Pairing of 69 active spin-½ fermions in momentum shells of a periodic square: quasi-spin bounds

Above two frozen levels, the model keeps seven levels at ε = 0, 2, 3, 6, 7, 8, 11 (in model units), with room for 4, 4, 8, 4, 4, 8, 8 time-reversed pairs. Of the 69 spin-½ fermions, one in level 1 stays unpaired (seniority 1), and its fixed energy 0 is left out. With p_j pairs in level j, and S₊ = Σ S_j₊ creating a pair in any state,
H = 4 p₂ + 6 p₃ + 12 p₄ + 14 p₅ + 16 p₆ + 22 p₇ − G S₊S₋, G = 0.8.
Bound the lowest energy E in this sector.

Bounds are rounded outwards (lower ones down, upper ones up), and the terms that go into them to the safe side. Gaps come from the printed numbers, unless stated otherwise.

Blocking leaves Ω = 3, 4, 8, 4, 4, 8, 8 places for 34 pairs. The levels are quasi-spins 3/2, 2, 4, 2, 2, 4, 4, with S_j₊S_j₋ = p_j(Ω_j − p_j + 1). The Fermi sea p = (3, 4, 8, 4, 4, 8, 3) gives E ≤ 362 − 0.8·(3·1 + 4·1 + 8·1 + 4·1 + 4·1 + 8·1 + 3·6) = 322.8. The total quasi-spin is ≤ 39/2, so its Casimir gives S₊S₋ ≤ 34·6 = 204 and E ≥ 362 − 0.8·204 = 198.8. The state φ that attains 204 fills each level to 34/39, and has energy (34/39)·472 − 163.2 ≤ 248.3.

Hole pairs as bosons. The full levels have Σ 2ε_jΩ_j = 472, and S₊S₋ = S₋S₊ + 29. Since Ω_j − p_j ≥ S_j₋S_j₊/Ω_j, Cauchy–Schwarz shows that each of the 5 missing pairs takes away at most z, for any z > 22 with G Σ Ω_j/(z − 2ε_j) ≤ 1. At z = 44.84 that sum is 0.8·(3/44.84 + 4/40.84 + 8/38.84 + 4/32.84 + 4/30.84 + 8/28.84 + 8/22.84) < 1, so E ≥ 472 − 23.2 − 5·44.84 ≥ 224.6.

Cauchy–Schwarz. Here the hole ordering S₊S₋ = S₋S₊ + 29 does better. With weights w = 0.058, 0.085, 0.18, 0.108, 0.116, 0.207, 0.246 of sum 1, S₋S₊ ≤ Σ S_j₋S_j₊/w_j, so H ≥ Σ f_j(p_j) − 23.2 with convex f_j:
f₁ = −(0.8/0.058)(p + 1)(3 − p), increments −13.8, 13.8, 41.4
f₂ = 4 p − (0.8/0.085)(p + 1)(4 − p), increments −14.8, 4.0, 22.8, 41.6
f₃ = 6 p − (0.8/0.18)(p + 1)(8 − p), increments −20.7, −11.8, −2.9, 6.0, 14.9, 23.8, 32.7, 41.6
f₄ = 12 p − (0.8/0.108)(p + 1)(4 − p), increments −2.8, 12.0, 26.8, 41.6
f₅ = 14 p − (0.8/0.116)(p + 1)(4 − p), increments 0.2, 14.0, 27.8, 41.6
f₆ = 16 p − (0.8/0.207)(p + 1)(8 − p), increments −7.2, 0.5, 8.3, 16.0, 23.7, 31.5, 39.2, 46.9
f₇ = 22 p − (0.8/0.246)(p + 1)(8 − p), increments 2.5, 9.0, 15.5, 22.0, 28.5, 35.0, 41.5, 48.0
The 34 smallest increments end at 41.6 (next: 41.6) and give p = (3, 3, 8, 3, 3, 7, 7), so E ≥ 0 − 25.65 + 48 + 6.37 + 14.41 + 81.08 + 127.98 − 23.2 ≥ 228.9.

Two-level pieces. Write H as a sum of six pieces, each with one step of the spectrum and a share of G, so that E is at least the sum of their minima. With q pairs above level k, a piece is tridiagonal in q, for two quasi-spins that Perron–Frobenius makes maximal.
k | piece | quasi-spins | q | lowest ≥
1 | 4 q − 0.016 S₊S₋ | 3/2, 18 | 31 to 34 | 120.94
2 | 2 q − 0.04 S₊S₋ | 7/2, 16 | 27 to 32 | 46.68
3 | 6 q − 0.248 S₊S₋ | 15/2, 12 | 19 to 24 | 71.56
4 | 2 q − 0.096 S₊S₋ | 19/2, 10 | 15 to 20 | 14.15
5 | 2 q − 0.104 S₊S₋ | 23/2, 8 | 11 to 16 | 5.57
6 | 6 q − 0.296 S₊S₋ | 31/2, 4 | 3 to 8 | −21.39
Piece 1 has diagonal (120.976, 125.376, 129.84, 134.368) and off-diagonal −0.016·(√480, √528, √306). Shifted by −120.94, its pivots are 0.0360, 1.02, 8.77, 13 > 0.
Piece 2 has diagonal (47.24, 49.92, 52.76, 55.76, 58.92, 62.24) and off-diagonal −0.04·(√980, √1392, √1350, √992, √480). Shifted by −46.68, its pivots are 0.560, 0.440, 1.02, 6.96, 12.0, 15 > 0.
Piece 3 has diagonal (82.008, 88.256, 95.496, 103.728, 112.952, 123.168) and off-diagonal −0.248·(√1500, √2352, √2574, √2208, √1320). Shifted by −71.56, its pivots are 10.4, 7.87, 5.55, 3.62, 3.89, 31 > 0.
Summing all six, E ≥ 237.51.

Barta. No off-diagonal element of H is positive, so E is at least the least local energy Hψ/ψ of any ψ > 0. With the amplitude Π x_j^p_j on each placement of the 34 pairs, Hψ/ψ = Σ 2ε_j p_j − G[34 + (Σ p_j/x_j)(Σ (Ω_j − p_j) x_j)]. For x = 1, 0.9106, 0.8659, 0.7322, 0.6876, 0.643, 0.5092, the five lowest of the 452 fillings p and the highest are
(3, 4, 8, 4, 4, 3, 8): 392 − 0.8·(34 + 48.289·3.215) ≥ 240.60
(0, 2, 8, 4, 4, 8, 8): 464 − 0.8·(34 + 50.869·4.8212) ≥ 240.60
(3, 0, 7, 4, 4, 8, 8): 450 − 0.8·(34 + 50.517·4.5083) ≥ 240.60
(3, 4, 8, 4, 4, 8, 3): 362 − 0.8·(34 + 46.246·2.546) ≥ 240.60
(2, 0, 8, 4, 4, 8, 8): 456 − 0.8·(34 + 50.672·4.6424) ≥ 240.60
(1, 4, 8, 4, 4, 8, 5): 406 − 0.8·(34 + 48.173·3.5276) ≥ 242.85
So E ≥ 240.60.

The projected BCS state (S₁₊ + 0.91 S₂₊ + 0.86 S₃₊ + 0.72 S₄₊ + 0.68 S₅₊ + 0.63 S₆₊ + 0.51 S₇₊)³⁴|blocked⟩/34! has a squared norm of about 5.09×10⁻⁵, the t³⁴ coefficient of (1 + t)³ (1 + 0.8281 t)⁴ (1 + 0.7396 t)⁸ (1 + 0.5184 t)⁴ (1 + 0.4624 t)⁴ (1 + 0.3969 t)⁸ (1 + 0.2601 t)⁸. It has ⟨p⟩ ≈ 2.81, 3.70, 7.33, 3.54, 3.49, 6.82, 6.31 and, from unrounded values, Σ 2ε_j⟨p_j⟩ ≤ 398.0769 and ⟨S₊S₋⟩ ≥ 195.8539, so E ≤ 398.0769 − 0.8·195.8539 ≤ 241.394. Barta's least and greatest local energies Hψ/ψ for a converged ψ > 0 (452 components, 30 ms) give 241.389 ≤ E ≤ 241.390, with ⟨p⟩ ≈ 2.81, 3.70, 7.33, 3.54, 3.48, 6.84, 6.29. That upper bound is a gain of 81.41 on the sea, of which this projected state misses 0.0049%.

The column G = 0.8 gives the gap from each lower bound above to 241.390, as a share of that gain. The other two use their own gains, and retuned, unrounded bounds.
method | G = 0.2 | G = 0.8 | G = 3.2 | time
Casimir | 496% | 52% | 11% | <1 ms
bosons | 108% | 21% | 7.5% | 0.2 s
Cauchy–Schwarz | 15% | 15% | 14% | 0.1 s
two-level pieces | 77% | 4.8% | 0.27% | 0.2 s
Barta | 31% | 0.97% | 0.045% | 70 ms